Freezing one spin at a time: a lower bound for a C₁₄H₁₄ dication with one hexagon in the Hubbard model

The neutral parent is C₁₄H₁₄, with the SMILES C=CC=CC=C1C=CC=CC1=CC=C. Its 14 carbons, numbered in that order, have one π orbital each, and the 14 bonds are 1–2–…–14 and 6–11. The Hamiltonian is H = −t Σ hᵢⱼ + U Σ nᵢ↑nᵢ↓, where hᵢⱼ = Σσ (c†ᵢσ cⱼσ + h.c.) hops along a bond. Here t = 1 and U = 4, so energies are in units of t.

We bound E₀, the lowest energy of this finite lattice model with 12 π electrons, from below using only 14×14 matrices.

Bounds are rounded outwards (lower ones down, upper ones up), unless marked “about”. Gaps and percentages come from the printed numbers.

The Hückel levels are ±2.267, ±1.757, ±1.546, ±1.311, ±1, ±0.802 and ±0.154, so 12 free electrons close a shell below a gap of 0.648. Minimizing the one-body part and the interaction separately gives about −17.37. From above, the best determinant found, which breaks spin symmetry with |n↑ − n↓| up to 0.84, gives −8.190 and a matrix-product state of bond dimension 200 gives E₀ ≤ −10.319, a correlation energy of 2.129.

Every multiplet has a state with six electrons of each spin. Write H = H↑ + H↓, where H↑ has the up spins' one-body terms and half of the interaction. The down electrons don't move in H↑ (a Falicov–Kimball model), so its minimum is found by freezing them on six atoms, raising those by 2, and filling the lowest six levels. H↓ has the same minimum. There are 3,003 patterns, and all were bounded in interval arithmetic in 0.3 s. These are the lowest eight and the highest two. A bond is cut if just one of its ends holds a frozen electron.

frozen on | equivalent patterns | bonds cut | moving electrons there | energy ≥
{1, 3, 5, 10, 12, 14} | 1 | 10 | 0.86 | −5.8359
{1, 3, 5, 7, 12, 14} | 1 | 10 | 0.86 | −5.8334
{1, 3, 5, 8, 12, 14} | 1 | 10 | 0.87 | −5.8216
{1, 3, 5, 9, 12, 14} | 1 | 10 | 0.86 | −5.8191
{1, 5, 7, 9, 12, 14} | 1 | 10 | 0.85 | −5.7754
{1, 3, 4, 10, 12, 14} | 1 | 8 | 0.82 | −5.7744
{1, 5, 8, 10, 12, 14} | 1 | 10 | 0.85 | −5.7695
{1, 3, 5, 6, 12, 14} | 1 | 9 | 0.88 | −5.7688
{6, 7, 8, 9, 11, 12} | 1 | 4 | 1.02 | −4.6329
{7, 8, 9, 10, 11, 12} | 1 | 3 | 1.07 | −4.5708

With {1, 3, 5, 10, 12, 14} frozen, the filled levels are −1.967, −1.209, −1, −0.786, −0.487 and −0.386, and the next is 0.734. Before rounding, the filled levels add up to the table's first energy, so E₀ ≥ 2×(−5.8359) = −11.6718. That closes 81% of the distance from −17.37 to the upper bound and leaves 64% of the correlation energy.

Nothing yet makes the frozen and the moving electrons share one density, as the two spins do at Sᶻ = 0 in any multiplet. Adding Σ wᵢ(nᵢ↑ − nᵢ↓) to H↑ and subtracting it from H↓ leaves H unchanged, and keeps the halves mirror images. A moving electron now pays wᵢ and a frozen one −wᵢ. The table gives densities per spin and atom for the pattern above, each rounded on its own, and tuned values of w, with w₁ = 0.

atom | frozen | moving | trial state | w
1 | 1 | 0.11 | 0.44 | 0
2 | 0 | 0.80 | 0.45 | 0.11
3 | 1 | 0.17 | 0.40 | 0.06
4 | 0 | 0.78 | 0.43 | 0.08
5 | 1 | 0.15 | 0.40 | 0.05
6 | 0 | 0.51 | 0.43 | 0.14
7 | 0 | 0.56 | 0.44 | 0.08
8 | 0 | 0.48 | 0.44 | 0.1
9 | 0 | 0.60 | 0.45 | 0.1
10 | 1 | 0.18 | 0.43 | 0.08
11 | 0 | 0.62 | 0.43 | 0.14
12 | 1 | 0.15 | 0.38 | 0.03
13 | 0 | 0.78 | 0.44 | 0.11
14 | 1 | 0.11 | 0.44 | −0.02

lowest patterns now | bonds cut | filled levels' sum ≥ | Σw over the pattern | energy ≥
{1, 3, 9, 11, 13, 14} | 9 | −5.0858 | 0.39 | −5.4758
{1, 3, 4, 6, 8, 14} | 9 | −5.1155 | 0.36 | −5.4755
{1, 3, 5, 11, 13, 14} | 9 | −5.1354 | 0.34 | −5.4754
{2, 3, 5, 11, 13, 14} | 8 | −5.0248 | 0.45 | −5.4748
{1, 3, 4, 6, 8, 12} | 10 | −5.0633 | 0.41 | −5.4733
{1, 2, 4, 6, 8, 14} | 9 | −5.0632 | 0.41 | −5.4732

So E₀ ≥ 2×(−5.4758) = −10.9516, and the gap shrinks by 53%, to 30% of the correlation energy. For other U and electron numbers N the same steps give:

U | N | a lowest pattern at w = 0 | bonds cut | E₀ ≥ | with tuned w | E₀ ≤ (determinant)
−4 | 12 | {2, 4, 7, 9, 11, 13} | 13 | −33.070 | −32.713 | −30.204
0.5 | 12 | {1, 3, 5, 10, 12, 14} | 10 | −16.337 | −16.141 | −16.054
2 | 12 | {1, 3, 5, 10, 12, 14} | 10 | −13.870 | −13.277 | −12.149
8 | 12 | {1, 3, 4, 10, 12, 14} | 8 | −9.421 | −8.859 | −5.440
16 | 12 | {1, 8, 10, 12, 13, 14} | 6 | −7.975 | −7.522 | −4.390
4 | 10 | {1, 2, 4, 5, 14} | 4 | −12.743 | −12.083 | −9.367
4 | 14 | {1, 3, 5, 7, 9, 11, 13} | 14 | −9.395 | −9.395 | −6.534